# Squares built from the electrons' equations of motion: the out-of-plane π electrons of the molecule C=CC#CCC

The molecule C₆H₈ (SMILES C=CC#CCC, with its heavy atoms numbered from the left). Bond lengths in Å: C1–C2 1.33; C3–C4 1.20. We keep 4 electrons in 4 atom-centred combinations of RHF/6-31G orbitals, and freeze the other 40. They are 1 = p(C1), 2 = p(C2), 3 = p(C3), 4 = p(C4). Only the Coulomb integrals (pp|qq) are kept, and the mean field of the others is included in h.

H = Σ h_pq E_pq + ½ Σ (pq|rs) (E_pq E_rs − δ_qr E_ps), where E_pq = a†_p↑ a_q↑ + a†_p↓ a_q↓. It is defined by these rounded integrals, in units of 10 millihartree, with h_pq = h_qp and (pq|rs) = (qp|rs) = (rs|pq). Any others are zero.
h11 = −105, h22 = −122, h33 = −122, h44 = −102, h12 = −15, h13 = 1, h23 = −14, h24 = 3, h34 = −20
(11|11) = 61, (11|22) = 33, (11|33) = 21, (11|44) = 14, (22|22) = 63, (22|33) = 32, (22|44) = 19, (33|33) = 64, (33|44) = 36, (44|44) = 64

Proved bounds are rounded outwards, and the gaps between them come from the printed numbers. Means, estimates and other approximate numbers below are rounded one at a time, so a list of them can miss its exact total in the last digit, and one that shows as zero may just be small. The bounds and gains that are used to compare choices come from unrounded coefficients, so a proof with rounded ones can differ from them. Choices that are combined are tuned again together, so their gains do not simply add.

The aim is to bound the lowest energy E of 4 electrons from below, with one pair of squares for each spin orbital. Write a1 = a_1↑, s1↓ = 2 a†_1↓ a_1↓ − 1, z1 = E_11 − 1, T12 = E_12 + E_21 and |A|² = A†A. In these terms,
H = −296 − 6.5 z1 − 6.5 z2 − z3 − z4 − 15 T12 + T13 − 14 T23 + 3 T24 − 20 T34 + 30.5 z1² + 31.5 z2² + 32 z3² + 32 z4² + 33 z1 z2 + 21 z1 z3 + 14 z1 z4 + 32 z2 z3 + 19 z2 z4 + 36 z3 z4

## A trial state

For an upper bound use a Gutzwiller state ψ. Start from the determinant with these molecular orbitals, given as unnormalized combinations of orbitals 1 to 4:
two electrons in each of (50, 36, 6, −5) and (−5, 7, 38, 50)
Expand it in occupations of the original orbitals, and multiply each term by g_p for every doubly occupied p, with g = (0.45, 0.9, 0.95, 0.55).
Summing exactly over its determinants gives, after rounding,
⟨z⟩ ≈ (−0.01, 0.00, −0.01, 0.01), with the variances (0.29, 0.31, 0.36, 0.34)
⟨T12⟩ ≈ 1.75, ⟨T13⟩ ≈ 0.01, ⟨T23⟩ ≈ 0.53, ⟨T24⟩ ≈ −0.01, ⟨T34⟩ ≈ 1.83
and E ≤ −346.98.

## The squares

The commutator [a_p, H] is a sum of hops h_pq a_q, plus a_p times the potential of the other electrons. Take an operator of that form, with adjustable coefficients:
B_p = (φ_p + Δ_p s_p↓) a_p + Σ f_pq a_q, with φ_p = v_p + Σ Λ_pq z_q, and both sums over q ≠ p.
If B_p were exactly [a_p, H − μN], and removing an electron from p and adding one to it each cost a sharp energy w, measured from the chemical potential μ, then w a_p + B_p and w a_p† − B_p† would both annihilate the ground state. Scaling w and B_p together only changes the weight of their squares, so our w needn't be that energy. So let G_p be (|w a_p + B_p|² + |w a_p† − B_p†|²)/4w, plus the same with the spins exchanged. Its terms with six fermion operators cancel, and expanding gives
G_p = w/2 + ½ Σ f_pq (1 − Λ_pq/2w) T_pq + Δ_p (2 z_p² − 1) + (1 + Δ_p/w) φ_p z_p + (Σ f_pq² + Δ_p² + φ_p²)/2w ≥ 0.
We allow an f_pq only where h_pq isn't zero. Then f_pq + f_qp ≈ 2 h_pq would pay for a whole hop, though it is usually best to pay for only part. Each Δ_p takes 2 Δ_p z_p² out of the repulsion, and the constant is least when w² ≈ Σ f_pq² + Δ_p² + v_p². Whatever hopping is left over can still be bounded by filling levels, and whatever repulsion is left over can be dropped, so long as it stays positive.

## Using only each orbital's own repulsion

Begin with every Λ = 0. For charges that add up to zero, the repulsion is at least about 11.6 Σ z², so equal Δ could be at most about 5.8. Tuning all the coefficients numerically, and keeping the best of five attempts after rounding, gives
w1 = 16.6, B1 = (0.2 + 9.1 s1↓) a1 − 13.9 a2 + 0.4 a3
w2 = 17.8, B2 = (−0.9 + 4 s2↓) a2 − 14.9 a1 − 8.9 a3 + 0.7 a4
w3 = 28.1, B3 = (6.1 s3↓) a3 + 0.7 a1 − 14 a2 − 23.6 a4
w4 = 10.2, B4 = (0.5 + 5.5 s4↓) a4 + 0.4 a2 − 8.5 a3

Expanded and rounded, without the terms that round to zero, these give
G1 ≈ 7.5 + 0.3 z1 − 7 T12 + 0.2 T13 + 18.2 z1²
G2 ≈ 13.8 − 1.1 z2 − 7.5 T12 − 4.5 T23 + 0.4 T24 + 8 z2²
G3 ≈ 22 + 0.4 T13 − 7 T23 − 11.8 T34 + 12.2 z3²
G4 ≈ 4.6 + 0.8 z4 + 0.2 T24 − 4.3 T34 + 11 z4²

What the unrounded G leave is
H − Σ G ≈ −344 − 6.8 z1 − 5.4 z2 − z3 − 1.8 z4 − 0.6 T12 + 0.5 T13 − 2.6 T23 + 2.5 T24 − 4 T34 + 12.3 z1² + 23.5 z2² + 19.8 z3² + 21 z4² + 33 z1 z2 + 21 z1 z3 + 14 z1 z4 + 32 z2 z3 + 19 z2 z4 + 36 z3 z4
Exact elimination shows that its quadratic part W(z), before rounding, is nonnegative for charges that add up to zero, so we can drop the square W(z − m), with the tuned centre m = (0.03, 0, 0.03, −0.06), which has the same sum as z. With the unrounded coefficients, that leaves a constant of at least −329.07 and a matrix of terms in the E_pq whose eigenvalues, rounded down, are −6.83, −5.9, −5.8 and 3.52. Filling the lowest gives E ≥ −329.07 − 2·6.83 − 2·5.9 = −354.53.

The lower bound is at most 7.55 below the upper bound. Evaluating each nonnegative part in ψ shows where that slack lies.

| part | slack |
| --- | --- |
| G1 | 0.66 |
| G2 | 0.95 |
| G3 | 1.11 |
| G4 | 0.65 |
| the dropped square W(z − m) | 3.35 |
| the one-electron part, above its minimum | 0.81 |
| rounding of the total and of the rows above | 0.02 |

## Adding the other orbitals' charges

The Δ are limited by the patterns of charges on which W nearly vanishes, and it is smallest on about (−0.8, 1.0, −1.0, 0.8). These squares make each charge fluctuate, but say nothing about how different charges are correlated, so the bound acts as if they fluctuated together in the cheapest way. A term Λ_pq lets G_p limit the covariance of z_p and z_q, so it should help most where the covariance that the bound assumes is furthest from that in ψ. The table has every pair. The last column is the gain from allowing that pair's two Λ (computed, allowing several squares for each orbital, and not proved).

| pair | covariance that the bound assumes | in ψ | gain |
| --- | --- | --- | --- |
| 1–2 | −0.29 | −0.27 | 1.08 |
| 1–3 | 0.30 | −0.01 | 1.80 |
| 1–4 | −0.23 | −0.02 | 1.43 |
| 2–3 | −0.39 | −0.04 | 1.81 |
| 2–4 | 0.30 | −0.01 | 1.86 |
| 3–4 | −0.30 | −0.32 | 1.20 |

A pair can help with others though not alone, so we start from all those in the table, and leave out each in turn, smallest gain first, if 90% of their combined gain remains. With several squares still allowed, all the pairs in the table would together gain about 3.11, and 1–3 and 2–3 alone give 2.85 of that. With nothing rounded and no margin left for rounding, the whole table would raise the bound from about −354.33 to −351.22 (computed, not proved). Tuning again as before, with just one G for each orbital, gives
w1 = 9, B1 = (5.3 s1↓ − 1.4 z3) a1 − 7.2 a2 + 0.4 a3
w2 = 27.6, B2 = (−1.4 + 8.4 s2↓ + 2 z3) a2 − 22.2 a1 − 13.6 a3 + 1.2 a4
w3 = 37.9, B3 = (−0.7 + 13 s3↓ + 19.8 z1 + 21.9 z2) a3 + 1.2 a1 − 13.8 a2 − 31.2 a4
w4 = 1, B4 = (0.1 + 0.5 s4↓) a4 − 0.8 a3

Expanded and rounded, without the terms that round to zero, these give
G1 ≈ 3.6 − 3.6 T12 + 0.2 T13 + 10.6 z1² + 0.1 z3² − 2.2 z1 z3
G2 ≈ 19 − 1.8 z2 − 0.1 z3 − 11.1 T12 − 6.6 T23 + 0.6 T24 + 16.8 z2² + 0.1 z3² + 2.6 z2 z3
G3 ≈ 23.6 − 0.4 z1 − 0.4 z2 − 0.9 z3 + 0.4 T13 − 4.9 T23 − 15.6 T34 + 5.2 z1² + 6.3 z2² + 26 z3² + 11.4 z1 z2 + 26.6 z1 z3 + 29.4 z2 z3
G4 ≈ 0.5 + 0.2 z4 − 0.4 T34 + z4²

What the unrounded G leave is
H − Σ G ≈ −342.7 − 6.1 z1 − 4.3 z2 − 1.2 z4 − 0.3 T12 + 0.3 T13 − 2.5 T23 + 2.4 T24 − 4 T34 + 14.7 z1² + 8.4 z2² + 5.8 z3² + 31 z4² + 21.6 z1 z2 − 3.4 z1 z3 + 14 z1 z4 + 19 z2 z4 + 36 z3 z4
Exact elimination shows that its quadratic part W(z), before rounding, is nonnegative for charges that add up to zero, so we can drop the square W(z − m), with the tuned centre m = (−0.05, 0.11, −0.08, 0.02), which has the same sum as z. With the unrounded coefficients, that leaves a constant of at least −333.5 and a matrix of terms in the E_pq whose eigenvalues, rounded down, are −5.1, −4.52, −4.5 and 4.89. Filling the lowest gives E ≥ −333.5 − 2·5.1 − 2·4.52 = −352.74.

The lower bound is at most 5.76 below the upper bound. Evaluating each nonnegative part in ψ shows where that slack lies.

| part | slack |
| --- | --- |
| G1 | 0.49 |
| G2 | 1.31 |
| G3 | 0.98 |
| G4 | 0.06 |
| the dropped square W(z − m) | 2.08 |
| the one-electron part, above its minimum | 0.82 |
| rounding of the total and of the rows above | 0.02 |

## Result

So −352.74 ≤ E ≤ −346.98 is proved for this Hamiltonian. The window is 5.76 wide (about 58 millihartree). Diagonalizing in floating point gives E ≈ −347.16, which isn't part of the proof.

# The same method for the out-of-plane π electrons of the molecule C=CC#CCC with its C3–C4 bond stretched to 1.60 Å

The molecule C₆H₈ (SMILES C=CC#CCC, with its heavy atoms numbered from the left), with its C3–C4 bond stretched from 1.20 to 1.60 Å. Bond lengths in Å: C1–C2 1.33. We keep 4 electrons in 4 atom-centred combinations of RHF/6-31G orbitals, and freeze the other 40. They are 1 = p(C1), 2 = p(C2), 3 = p(C3), 4 = p(C4). Only the Coulomb integrals (pp|qq) are kept, and the mean field of the others is included in h.

H = Σ h_pq E_pq + ½ Σ (pq|rs) (E_pq E_rs − δ_qr E_ps), where E_pq = a†_p↑ a_q↑ + a†_p↓ a_q↓. It is defined by these rounded integrals, in units of 10 millihartree, with h_pq = h_qp and (pq|rs) = (qp|rs) = (rs|pq). Any others are zero.
h11 = −105, h22 = −122, h33 = −119, h44 = −93, h12 = −15, h13 = 1, h23 = −14, h24 = 2, h34 = −11
(11|11) = 60, (11|22) = 33, (11|33) = 20, (11|44) = 13, (22|22) = 64, (22|33) = 32, (22|44) = 17, (33|33) = 60, (33|44) = 30, (44|44) = 60

The aim is to bound the lowest energy E of 4 electrons from below, with one pair of squares for each spin orbital. Write a1 = a_1↑, s1↓ = 2 a†_1↓ a_1↓ − 1, z1 = E_11 − 1, T12 = E_12 + E_21 and |A|² = A†A. In these terms,
H = −294 − 9 z1 − 8 z2 − 7 z3 − 3 z4 − 15 T12 + T13 − 14 T23 + 2 T24 − 11 T34 + 30 z1² + 32 z2² + 30 z3² + 30 z4² + 33 z1 z2 + 20 z1 z3 + 13 z1 z4 + 32 z2 z3 + 17 z2 z4 + 30 z3 z4

## A trial state

For an upper bound use a Gutzwiller state ψ. Start from the determinant with these molecular orbitals, given as unnormalized combinations of orbitals 1 to 4:
two electrons in each of (20, 14, 3, −4) and (−1, 2, 7, 10)
Expand it in occupations of the original orbitals, and multiply each term by g_p for every doubly occupied p, with g = (0.45, 0.9, 0.9, 0.3).
Summing exactly over its determinants gives, after rounding,
⟨z⟩ ≈ (0.01, −0.01, 0.06, −0.07), with the variances (0.29, 0.34, 0.28, 0.22)
⟨T12⟩ ≈ 1.68, ⟨T13⟩ ≈ −0.03, ⟨T23⟩ ≈ 0.76, ⟨T24⟩ ≈ −0.01, ⟨T34⟩ ≈ 1.52
and E ≤ −329.38.

## Using only each orbital's own repulsion

Begin with every Λ = 0. For charges that add up to zero, the repulsion is at least about 11.48 Σ z², so equal Δ could be at most about 5.7. Tuning all the coefficients numerically, and keeping the best of five attempts after rounding, gives
w1 = 4.8, B1 = (−0.2 + 3.1 s1↓) a1 − 3.7 a2 + 0.3 a3
w2 = 33.2, B2 = (−0.5 + 7.8 s2↓) a2 − 25.3 a1 − 19.9 a3 + 1.6 a4
w3 = 10.4, B3 = (−0.6 + 2.6 s3↓) a3 + 0.7 a1 − 6.2 a2 − 7.8 a4
w4 = 16.6, B4 = (2.4 + 10.8 s4↓) a4 + 0.8 a2 − 12.5 a3

Expanded and rounded, without the terms that round to zero, these give
G1 ≈ 1.7 − 0.3 z1 − 1.9 T12 + 0.2 T13 + 6.2 z1²
G2 ≈ 25.4 − 0.6 z2 − 12.7 T12 − 10 T23 + 0.8 T24 + 15.6 z2²
G3 ≈ 7.7 − 0.8 z3 + 0.4 T13 − 3.1 T23 − 3.9 T34 + 5.2 z3²
G4 ≈ 5.9 + 4 z4 + 0.4 T24 − 6.3 T34 + 21.6 z4²

What the unrounded G leave is
H − Σ G ≈ −334.8 − 8.7 z1 − 7.4 z2 − 6.3 z3 − 7 z4 − 0.5 T12 + 0.5 T13 − T23 + 0.8 T24 − 0.9 T34 + 23.8 z1² + 16.4 z2² + 24.8 z3² + 8.4 z4² + 33 z1 z2 + 20 z1 z3 + 13 z1 z4 + 32 z2 z3 + 17 z2 z4 + 30 z3 z4
Exact elimination shows that its quadratic part W(z), before rounding, is nonnegative for charges that add up to zero, so we can drop the square W(z − m), with the tuned centre m = (0.04, 0.01, 0.05, −0.1), which has the same sum as z. With the unrounded coefficients, that leaves a constant of at least −310.12 and a matrix of terms in the E_pq whose eigenvalues, rounded down, are −7.3, −6.7, −6.64 and −4.04. Filling the lowest gives E ≥ −310.12 − 2·7.3 − 2·6.7 = −338.12.

The lower bound is at most 8.74 below the upper bound.

| part | slack |
| --- | --- |
| G1 | 0.42 |
| G2 | 1.80 |
| G3 | 0.89 |
| G4 | 0.94 |
| the dropped square W(z − m) | 4.19 |
| the one-electron part, above its minimum | 0.49 |
| rounding of the total and of the rows above | 0.01 |

## Adding the other orbitals' charges

The Δ are limited by the patterns of charges on which W nearly vanishes, and it is smallest on about (0.7, −1.0, 1.0, −0.7). The table has every pair. The last column is the gain from allowing that pair's two Λ (computed, allowing several squares for each orbital, and not proved).

| pair | covariance that the bound assumes | in ψ | gain |
| --- | --- | --- | --- |
| 1–2 | −0.26 | −0.25 | 1.26 |
| 1–3 | 0.26 | −0.02 | 2.08 |
| 1–4 | −0.18 | −0.02 | 1.44 |
| 2–3 | −0.38 | −0.08 | 1.94 |
| 2–4 | 0.26 | −0.01 | 2.03 |
| 3–4 | −0.25 | −0.19 | 1.12 |

A pair can help with others though not alone, so we start from all those in the table, and leave out each in turn, smallest gain first, if 90% of their combined gain remains. With several squares still allowed, all the pairs in the table would together gain about 3.16, and 1–3 and 2–3 alone give 2.92 of that. Tuning again as before, with just one G for each orbital, gives
w1 = 6.2, B1 = (−0.3 + 4.1 s1↓ − 1.7 z3) a1 − 4.5 a2 + 0.5 a3
w2 = 33.6, B2 = (−0.6 + 9.1 s2↓ + 2.6 z3) a2 − 24.6 a1 − 20 a3 + 2.7 a4
w3 = 28.4, B3 = (−2.6 + 13.5 s3↓ + 17.3 z1 + 20.5 z2) a3 + 1.3 a1 − 11.3 a2 − 20.2 a4
w4 = 1, B4 = (0.1 + 0.7 s4↓) a4 + 0.1 a2 − 0.7 a3

Expanded and rounded, without the terms that round to zero, these give
G1 ≈ 2 − 0.5 z1 + 0.1 z3 − 2.3 T12 + 0.3 T13 + 8.2 z1² + 0.2 z3² − 2.8 z1 z3
G2 ≈ 24 − 0.8 z2 − 12.3 T12 − 9.6 T23 + 1.4 T24 + 18.2 z2² + 0.1 z3² + 3.3 z2 z3
G3 ≈ 13.5 − 1.6 z1 − 1.9 z2 − 3.8 z3 + 0.5 T13 − 3.6 T23 − 10.1 T34 + 5.3 z1² + 7.4 z2² + 27 z3² + 12.5 z1 z2 + 25.5 z1 z3 + 30.2 z2 z3
G4 ≈ 0.3 + 0.2 z4 + 0.1 T24 − 0.4 T34 + 1.4 z4²

What the unrounded G leave is
H − Σ G ≈ −333.8 − 6.9 z1 − 5.4 z2 − 3.2 z3 − 3.2 z4 − 0.5 T12 + 0.3 T13 − 0.8 T23 + 0.6 T24 − 0.6 T34 + 16.5 z1² + 6.4 z2² + 2.7 z3² + 28.6 z4² + 20.5 z1 z2 − 2.7 z1 z3 + 13 z1 z4 − 1.5 z2 z3 + 17 z2 z4 + 30 z3 z4
Exact elimination shows that its quadratic part W(z), before rounding, is nonnegative for charges that add up to zero, so we can drop the square W(z − m), with the tuned centre m = (0.04, 0, 0.08, −0.12), which has the same sum as z. With the unrounded coefficients, that leaves a constant of at least −306.24 and a matrix of terms in the E_pq whose eigenvalues, rounded down, are −7.77, −7.35, −7.24 and −5.33. Filling the lowest gives E ≥ −306.24 − 2·7.77 − 2·7.35 = −336.48.

The lower bound is at most 7.10 below the upper bound.

| part | slack |
| --- | --- |
| G1 | 0.72 |
| G2 | 1.93 |
| G3 | 0.94 |
| G4 | 0.07 |
| the dropped square W(z − m) | 3.02 |
| the one-electron part, above its minimum | 0.41 |
| rounding of the total and of the rows above | 0.01 |

## Result

So −336.48 ≤ E ≤ −329.38 is proved for this Hamiltonian. The window is 7.10 wide (about 71 millihartree). Diagonalizing in floating point gives E ≈ −329.78, which isn't part of the proof.

# The same method for the out-of-plane π electrons of the molecule C=CC#CCC with its C3–C4 bond stretched to 2.75 Å

The molecule C₆H₈ (SMILES C=CC#CCC, with its heavy atoms numbered from the left), with its C3–C4 bond stretched from 1.20 to 2.75 Å. Bond lengths in Å: C1–C2 1.33. We keep 4 electrons in 4 atom-centred combinations of RHF/6-31G orbitals, and freeze the other 40. They are 1 = p(C1), 2 = p(C2), 3 = p(C3), 4 = p(C4). Only the Coulomb integrals (pp|qq) are kept, and the mean field of the others is included in h.

H = Σ h_pq E_pq + ½ Σ (pq|rs) (E_pq E_rs − δ_qr E_ps), where E_pq = a†_p↑ a_q↑ + a†_p↓ a_q↓. It is defined by these rounded integrals, in units of 10 millihartree, with h_pq = h_qp and (pq|rs) = (qp|rs) = (rs|pq). Any others are zero.
h11 = −101, h22 = −117, h33 = −107, h44 = −80, h12 = −15, h13 = 1, h14 = 1, h23 = −14, h34 = −3
(11|11) = 60, (11|22) = 33, (11|33) = 20, (11|44) = 11, (22|22) = 64, (22|33) = 31, (22|44) = 13, (33|33) = 58, (33|44) = 19, (44|44) = 57

The aim is to bound the lowest energy E of 4 electrons from below, with one pair of squares for each spin orbital. Write a1 = a_1↑, s1↓ = 2 a†_1↓ a_1↓ − 1, z1 = E_11 − 1, T12 = E_12 + E_21 and |A|² = A†A. In these terms,
H = −278 − 7 z1 − 8 z2 − 8 z3 − 8.5 z4 − 15 T12 + T13 + T14 − 14 T23 − 3 T34 + 30 z1² + 32 z2² + 29 z3² + 28.5 z4² + 33 z1 z2 + 20 z1 z3 + 11 z1 z4 + 31 z2 z3 + 13 z2 z4 + 19 z3 z4

## A trial state

For an upper bound use a Gutzwiller state ψ. Start from the determinant with these molecular orbitals, given as unnormalized combinations of orbitals 1 to 4:
two electrons in each of (50, 43, 34, −15) and (0, 9, 21, 50)
Expand it in occupations of the original orbitals, and multiply each term by g_p for every doubly occupied p, with g = (0.45, 0.9, 0.45, 0.05).
Summing exactly over its determinants gives, after rounding,
⟨z⟩ ≈ (−0.01, 0.00, 0.01, 0.00), with the variances (0.25, 0.34, 0.18, 0.03)
⟨T12⟩ ≈ 1.47, ⟨T13⟩ ≈ 0.00, ⟨T14⟩ ≈ −0.41, ⟨T23⟩ ≈ 1.07, ⟨T34⟩ ≈ 0.52
and E ≤ −304.63.

## Using only each orbital's own repulsion

Begin with every Λ = 0. For charges that add up to zero, the repulsion is at least about 12.6 Σ z², so equal Δ could be at most about 6.3. Tuning all the coefficients numerically, and keeping the best of five attempts after rounding, gives
w1 = 7, B1 = (0.3 + 4.8 s1↓) a1 − 5 a2 + 0.4 a3 + 0.8 a4
w2 = 32.6, B2 = (−0.7 + 7.2 s2↓) a2 − 23.2 a1 − 21.8 a3
w3 = 6.7, B3 = (4.4 s3↓) a3 + 0.4 a1 − 4.5 a2 − 2.2 a4
w4 = 11.3, B4 = (−0.1 + 10.6 s4↓) a4 + 1.3 a1 − 3.8 a3

Expanded and rounded, without the terms that round to zero, these give
G1 ≈ 2.2 + 0.5 z1 − 2.5 T12 + 0.2 T13 + 0.4 T14 + 9.6 z1²
G2 ≈ 25.4 − 0.9 z2 − 11.6 T12 − 10.9 T23 + 14.4 z2²
G3 ≈ 2.3 + 0.2 T13 − 2.3 T23 − 1.1 T34 + 8.8 z3²
G4 ≈ 0.7 − 0.2 z4 + 0.7 T14 − 1.9 T34 + 21.2 z4²

What the unrounded G leave is
H − Σ G ≈ −308.7 − 7.5 z1 − 7.1 z2 − 8 z3 − 8.3 z4 − 0.9 T12 + 0.6 T13 − 0.1 T14 − 0.9 T23 + 20.4 z1² + 17.6 z2² + 20.2 z3² + 7.3 z4² + 33 z1 z2 + 20 z1 z3 + 11 z1 z4 + 31 z2 z3 + 13 z2 z4 + 19 z3 z4
Exact elimination shows that its quadratic part W(z), before rounding, is nonnegative for charges that add up to zero, so we can drop the square W(z − m), with the tuned centre m = (0, −0.01, 0.02, −0.01), which has the same sum as z. With the unrounded coefficients, that leaves a constant of at least −278.22 and a matrix of terms in the E_pq whose eigenvalues, rounded down, are −8.27, −8.25, −8.17 and −5.78. Filling the lowest gives E ≥ −278.22 − 2·8.27 − 2·8.25 = −311.26.

The lower bound is at most 6.63 below the upper bound.

| part | slack |
| --- | --- |
| G1 | 0.75 |
| G2 | 1.51 |
| G3 | 0.85 |
| G4 | 0.15 |
| the dropped square W(z − m) | 2.99 |
| the one-electron part, above its minimum | 0.39 |
| rounding of the total and of the rows above | −0.01 |

## Adding the other orbitals' charges

The Δ are limited by the patterns of charges on which W nearly vanishes, and it is smallest on about (−0.6, 1.0, −0.6, 0.3). The table has every pair. The last column is the gain from allowing that pair's two Λ (computed, allowing several squares for each orbital, and not proved).

| pair | covariance that the bound assumes | in ψ | gain |
| --- | --- | --- | --- |
| 1–2 | −0.24 | −0.20 | 1.11 |
| 1–3 | 0.16 | −0.04 | 1.48 |
| 1–4 | −0.07 | −0.01 | 0.69 |
| 2–3 | −0.26 | −0.12 | 1.01 |
| 2–4 | 0.11 | −0.01 | 1.06 |
| 3–4 | −0.07 | −0.02 | 0.75 |

A pair can help with others though not alone, so we start from all those in the table, and leave out each in turn, smallest gain first, if 90% of their combined gain remains. With several squares still allowed, all the pairs in the table would together gain about 1.78, and 1–2 and 1–3 alone give 1.75 of that. Tuning again as before, with just one G for each orbital, gives
w1 = 12.8, B1 = (0.4 + 9.2 s1↓ + 2 z2 − 3.3 z3) a1 − 8.5 a2 + 0.9 a3 + 0.9 a4
w2 = 34.8, B2 = (−0.4 + 9.5 s2↓ + 4.7 z1) a2 − 23.2 a1 − 22.9 a3
w3 = 6.9, B3 = (−0.1 + 4.8 s3↓ − 2.3 z1) a3 + 0.5 a1 − 4.5 a2 − 1.9 a4
w4 = 14.7, B4 = (−0.3 + 14.1 s4↓) a4 + 1.1 a1 − 4.1 a3

Expanded and rounded, without the terms that round to zero, these give
G1 ≈ 3.4 + 0.7 z1 + 0.1 z2 − 0.1 z3 − 3.9 T12 + 0.5 T13 + 0.5 T14 + 18.4 z1² + 0.2 z2² + 0.4 z3² + 3.4 z1 z2 − 5.7 z1 z3 − 0.5 z2 z3
G2 ≈ 24.5 − 0.1 z1 − 0.5 z2 − 10.8 T12 − 11.5 T23 + 0.3 z1² + 19 z2² + 6 z1 z2
G3 ≈ 2.1 − 0.2 z3 + 0.3 T13 − 2.3 T23 − T34 + 0.4 z1² + 9.6 z3² − 3.9 z1 z3
G4 ≈ 0.6 − 0.6 z4 + 0.6 T14 − 2.1 T34 + 28.2 z4²

What the unrounded G leave is
H − Σ G ≈ −308.6 − 7.7 z1 − 7.6 z2 − 7.7 z3 − 7.9 z4 − 0.3 T12 + 0.2 T13 − 0.3 T23 + 10.9 z1² + 12.8 z2² + 19 z3² + 0.3 z4² + 23.6 z1 z2 + 29.6 z1 z3 + 11 z1 z4 + 31.5 z2 z3 + 13 z2 z4 + 19 z3 z4
Exact elimination shows that its quadratic part W(z), before rounding, is nonnegative for charges that add up to zero, so we can drop the square W(z − m), with the tuned centre m = (−0.22, 0.04, 0.11, 0.07), which has the same sum as z. With the unrounded coefficients, that leaves a constant of at least −278.59 and a matrix of terms in the E_pq whose eigenvalues, rounded down, are −7.72, −7.69, −7.69 and −6.91. Filling the lowest gives E ≥ −278.59 − 2·7.72 − 2·7.69 = −309.41.

The lower bound is at most 4.78 below the upper bound.

| part | slack |
| --- | --- |
| G1 | 1.74 |
| G2 | 1.50 |
| G3 | 1.09 |
| G4 | 0.23 |
| the dropped square W(z − m) | 0.10 |
| the one-electron part, above its minimum | 0.13 |
| rounding of the total and of the rows above | −0.01 |

## Result

So −309.41 ≤ E ≤ −304.63 is proved for this Hamiltonian. The window is 4.78 wide (about 48 millihartree). Diagonalizing in floating point gives E ≈ −304.88, which isn't part of the proof.